A band-filling lower bound for the infinite-U Hubbard model on the stacked kagome lattice at n = 8/9

Spin-½ electrons move on an infinite three-dimensional lattice with sites A, B and C in each cell, and the operators c are projected so that no site is doubly occupied. Each cell's bonds, with the far end's cell offset in brackets, are of two types:
  α: A–B, A–C, B–C, B–A(1,0,0), C–A(0,1,0), B–C(1,−1,0)
  β (between layers): A–A(0,0,1), B–B(0,0,1), C–C(0,0,1)
Each site has six bonds.

  H = −Σ_bonds t T_ij,

with T_ij = Σ_σ (c†_iσ c_jσ + h.c.) and n_i = n_i↑ + n_i↓. Here t = −1. There are n = 8/9 electrons per site, or 8/3 per cell, and e is the ground-state energy per site. How well does Pauli's principle for the projected operators bound e?

Bounds are rounded outwards (lower ones down, upper ones up), and a tiny safety margin can shift even round values. Gaps and percentages come from the printed numbers.

All sites are equivalent, so a ground state averaged over lattice symmetries and spin rotations has ⟨n_iσ⟩ = 4/9. The projected operators obey {c_iσ, c†_jσ} = δ_ij (1 − n_i,−σ), so a level ε of the hopping matrix holds at most 5/9 of an electron of each spin. For any μ,
  e ≥ (8/9)μ + 2 avg f(ε), with f = min(0, τ) and τ = (5/9)(ε − μ),
where avg is the mean over the levels.

At wave vector k the levels solve ε³ − (6 cos k₃)ε² − (2 cos k₁ + 2 cos k₂ + 2 cos(k₁ − k₂) − 6 cos 2k₃)ε − 4 − 4 cos k₁ − 4 cos k₂ + 6 cos k₃ + 2 cos(k₁ + k₃) + 2 cos(k₁ − k₃) − 4 cos(k₁ − k₂) + 2 cos(k₂ + k₃) + 2 cos(k₂ − k₃) + 2 cos(k₁ − k₂ + k₃) + 2 cos(k₁ − k₂ − k₃) − 2 cos 3k₃ = 0. Let w sum the products of t over the walks of j steps from A to each site. By j:
    1: −1 on B(−1,0,0), C(0,−1,0), A(0,0,−1), B, C, A(0,0,1). Σw² = 6.
    2: 6 on A; 2 on 8 sites; 1 on 14 sites. Σw² = 82.
    3: −15 on A(0,0,−1), A(0,0,1); −13 on 4 sites; −4 on A; −3 on 32 sites; −2 on 10 sites; −1 on 14 sites. Σw² = 1484.
    4: 82 on A; 40 on 8 sites; 28 on A(0,0,−2), A(0,0,2); 27 on 4 sites; 24 on 4 sites; 23 on 4 sites; 16 on A(0,0,−1), A(0,0,1); 8 on 20 sites; 6 on 26 sites; 4 on 40 sites; 3 on 4 sites; 2 on A(−1,−1,0), A(1,1,0); 1 on 18 sites. Σw² = 31858.
    5: −270 on A(0,0,−1), A(0,0,1); −236 on 4 sites; −140 on A; −105 on 8 sites; −90 on 16 sites; −85 on 8 sites; −76 on 4 sites; −74 on 4 sites; −72 on A(−1,1,0), A(1,−1,0); −45 on A(0,0,−3), A(0,0,3); −40 on 10 sites; −37 on 4 sites; −30 on 4 sites; −20 on 36 sites; −15 on 8 sites; −10 on 52 sites; −8 on A(−1,−1,0), A(1,1,0); −6 on 4 sites; −5 on 48 sites; −4 on 4 sites; −2 on 10 sites; −1 on 14 sites. Σw² = 771276.
The moment M_j = avg ε^j is (−1)^j w at the start, and M_2j = Σw². These and longer walks give M_1 = 0, M_2 = 6, M_3 = 4, M_4 = 82, M_5 = 140, M_6 = 1484, M_7 = 4144 and M_8 = 31858.

A site's |t| add up to 6, so x = ε/6 lies in [−1, 1], and any polynomial p(x) ≤ f there gives a bound. It suffices that p ≤ 0 and p ≤ τ, which exact root isolation confirms. The mean of x^j is M_j/6^j, shown rounded where it is long.
  μ = 1.8: τ = (5/9)ε − 1, p = −1.645x² + 2.654x − 1.071, and 1.6 + 2(−1.071 − 1.645 × 1/6) gives e ≥ −1.0904.
  μ = 2.8: τ = (5/9)ε − 14/9, p = −1.124x⁴ − 1.148x³ − 0.261x² + 3.35x − 1.557, and 112/45 + 2(−1.557 − 0.261 × 1/6 − 1.148 × 1/54 − 1.124 × 41/648) gives e ≥ −0.8969.
  μ = 2.4: τ = (5/9)ε − 4/3, p = 1.689x⁶ + 0.973x⁵ − 2.397x⁴ − 2.023x³ − 0.291x² + 3.383x − 1.335, and 32/15 + 2(−1.335 − 0.291 × 1/6 − 2.023 × 1/54 − 2.397 × 41/648 + 0.973 × 35/1944 + 1.689 × 0.031807) gives e ≥ −0.8695.
For the last, with each entry rounded from its exact value:
ε | τ | f | p
−6 | −4.667 | −4.667 | −4.667
−4.5 | −3.833 | −3.833 | −3.871
−3 | −3.000 | −3.000 | −3.000
−1.5 | −2.167 | −2.167 | −2.177
0 | −1.333 | −1.333 | −1.335
1.5 | −0.500 | −0.500 | −0.547
3 | 0.333 | 0 | −0.062
4.5 | 1.167 | 0 | −0.042
6 | 2.000 | 0 | −0.001

Upper bounds come from trial states. Uncorrelated sites, filled at random, have energy 0. A Fermi sea with one fixed spin direction on each site (a net spin of 0.44 per site) gives e ≤ −0.4859. Separate rods holding 2/3 of the bonds, in matrix-product states of bond dimension 50, give e ≤ −0.4059. A gap is the distance from a lower bound to −0.4859, relative to the energy 0.4859 gained over the uncorrelated sites.

Higher degrees use longer walks:
highest degree allowed | μ | lower bound | gap | seconds
2 | 1.8 | −1.0904 | 124% | 0.2
4 | 2.8 | −0.8969 | 85% | 0.1
6 | 2.4 | −0.8695 | 79% | 0.2
8 | 2.31 | −0.8466 | 74% | 0.2
12 | 2.21 | −0.8345 | 72% | 0.3
16 | 2.25 | −0.8272 | 70% | 0.4
24 | 2.21 | −0.8218 | 69% | 1

Without the projection, the degree-24 bound on the free band is −1.9910, a gap of 310%. The table's last row closes 78% of that.

Anderson's bound instead spreads one cell of H − μN over equivalent terms of an operator h on the sites A000 B000 C000 A001 B001 C001, numbered from 1, and takes its lowest level over all particle numbers. Sites are named by position, so B100 is site B of cell (1,0,0). The best weights, at μ = 6, round to
  h = 6(T_12 + T_13 + T_23 + T_45 + T_46 + T_56)/6 + 3(T_14 + T_25 + T_36)/3 − 18(n_1 + n_2 + n_3 + n_4 + n_5 + n_6)/6.
With 0, 1, 2, … electrons the lowest levels are about 0.00, −5.00, −10.00, −13.39, −16.61, −18.000, −18.000. The proved minimum gives e ≥ [−18.0001 + 6 × 8/3]/3 = −0.6667.
Below, n varies, and new upper bounds are from mean-field states.
n | no projection | degree 24 | cluster | upper bound
1/8 | −0.4898 | −0.4883 | −0.5001 | −0.4554
1/4 | −0.9169 | −0.8967 | −1.0001 | −0.7629
1/2 | −1.5393 | −1.3537 | −1.4635 | −0.9992
3/4 | −1.8970 | −1.2475 | −1.2690 | −0.8293
7/8 | −1.9848 | −0.8841 | −0.7501 | −0.5328
8/9 | −1.9910 | −0.8218 | −0.6667 | −0.4859
The cluster beats the degree-24 bound at n = 7/8 and 8/9.

Result: −0.6667 ≤ e ≤ −0.4859, a gap of 37%. The lower bound comes from the cluster, as worked above.